A Peierls distortion of the Kondo lattice model on the two-leg ladder at n = 1

Spin-½ electrons move on an infinite one-dimensional lattice with sites A, B, C and D in each cell. Each site i also has a localized spin ½, labelled i′. Each cell's bonds, with the far end's cell offset in brackets, are of two types:
  α (legs): A–C, B–D, C–A(1), D–B(1), with t = 1
  β (rungs): A–B, C–D, with t = 0.5
Each site has three bonds.

  H = −Σ_bonds t T_ij + Σ_sites J_K S_i·S_i′,

with T_ij = Σ_σ (c†_iσ c_jσ + h.c.) and S_i the spin at i. Here J_K = 1. There is n = 1 electron per site, and e is the ground-state energy per site. A static distortion multiplies t by 1 + u on A–C and D–B(1), and by 1 − u on B–D and C–A(1), at an elastic cost Ku² per site, with |u| ≤ 1. For which K does the minimum of Φ = e(u) + Ku² provably lie at u ≠ 0, and where?

Bounds on e, Φ and |u| are rounded outwards (lower ones down, upper ones up), and the limits on K down. Gaps come from the printed numbers.

Lower bounds come from Anderson's argument. In a symmetry-averaged state equivalent terms have equal means, so one cell of H has the same mean as any cluster operator h with the same total coefficient for each type of term. That mean is at least the lowest level of h over all particle numbers, or the sum of these if several clusters share h. All sites are equivalent. At u ≠ 0 only the symmetries that keep the distortion count, so some types split. The coefficients are optimized on the sites A0 C0 A1 (I) and A0 B0 C0 (II), and then on A0 B0 C0 D0 B1, there with T_ij and S_i·S_j allowed on further pairs, in 8 s a point. Sites are named by position, so B1 is site B of cell 1. Upper bounds are from matrix-product states of bond dimension up to 56. The gap between the two is given relative to the energy 0.670 that the undistorted trial state gains over uncorrelated sites, filled at random so as to minimize just the on-site terms. At u = 0 these have energy −0.750.

At u = 0, with sites numbered from 1 as listed, the coefficients on three sites round to
  h on I = −3(T_12 + T_23)/2 + 2.4 S_2·S_2′.
  h on II = −T_13 − T_12 + 1.6 S_1·S_1′.
With 0, 1, 2, … electrons the lowest levels are about 0.00, −3.20, −4.414, −4.414, −4.414, −3.20, 0.00 on I; 0.00, −2.14, −2.943, −2.943, −2.943, −2.14, 0.00 on II. The proved minima give e ≥ [−4.4140 − 2.9427]/4 ≥ −1.840.

At u = 0.5, the coefficients on three sites round to
  h on I = −1.5 T_12 − T_23 + 2 S_2·S_2′.
  h on II = −1.5 T_13 − T_12 + 2 S_1·S_1′.
The levels are about 0.00, −2.70, −3.745, −3.745, −3.745, −2.70, 0.00 on I; 0.00, −2.70, −3.745, −3.745, −3.745, −2.70, 0.00 on II. The proved minima give e ≥ [−3.7448 − 3.7448]/4 ≥ −1.873.

The table's other lower bounds, including all those on 5 sites, come from separate certificates that are not shown. Unless stated otherwise, what follows uses the better lower bound in each row.
u | lower bound, 3 sites | lower bound, 5 sites | upper bound | gap
0 | −1.840 | −1.587 | −1.420 | 25%
0.1 | −1.852 | −1.593 | – | –
0.2 | −1.841 | −1.611 | −1.474 | 20%
0.3 | −1.841 | −1.640 | −1.528 | 17%
0.4 | −1.852 | −1.681 | −1.591 | 13%
0.5 | −1.873 | −1.731 | −1.662 | 10%
0.6 | −1.904 | −1.790 | −1.738 | 7.8%
0.8 | −1.996 | −1.929 | −1.907 | 3.3%
1 | −2.121 | −2.095 | – | –

The lattice distorts if some trial state has Φ below the lower bound at u = 0:
  u = 0.2: −1.474 is too high
  u = 0.3: −1.528 is too high
  u = 0.4: (−1.587 + 1.591)/0.4² proves it for K < 0.025
  u = 0.5: (−1.587 + 1.662)/0.5² proves it for K < 0.300
  u = 0.6: (−1.587 + 1.738)/0.6² proves it for K < 0.419
  u = 0.8: (−1.587 + 1.907)/0.8² proves it for K < 0.500
So u ≠ 0 for every K < 0.500. The bound from three sites would reach K < 0.104. If the trial energy at u = 0 were exact, the limit would be 1.350.

A symmetry reverses u, and e is concave in u since H is linear in it. So between grid points e lies above the chords of the lower bounds. At K = 0.4 the best trial state has Φ ≤ −1.907 + 0.4 × 0.8² ≤ −1.651.
range of u | slope of the chord | Φ is at least | verdict
0 to 0.1 | −0.06 | −1.590 | excluded
0.1 to 0.2 | −0.18 | −1.595 | excluded
0.2 to 0.3 | −0.29 | −1.604 | excluded
0.3 to 0.4 | −0.41 | −1.617 | excluded
0.4 to 0.5 | −0.5 | −1.631 | excluded
0.5 to 0.6 | −0.59 | −1.646 | excluded
0.6 to 0.8 | −0.695 | −1.673 | possible
0.8 to 1 | −0.83 | −1.695 | possible
Solving for the crossings, and rounding outwards, leaves 0.62 ≤ |u| ≤ 1.

At K = 0.28, u = 0.8 gives Φ ≤ −1.727, which leaves 0.71 ≤ |u| ≤ 1. At K = 0.8, u = 0.4 gives Φ ≤ −1.463, which leaves |u| ≤ 0.72. At K = 3, u = 0 gives Φ ≤ −1.420, which leaves |u| ≤ 0.27.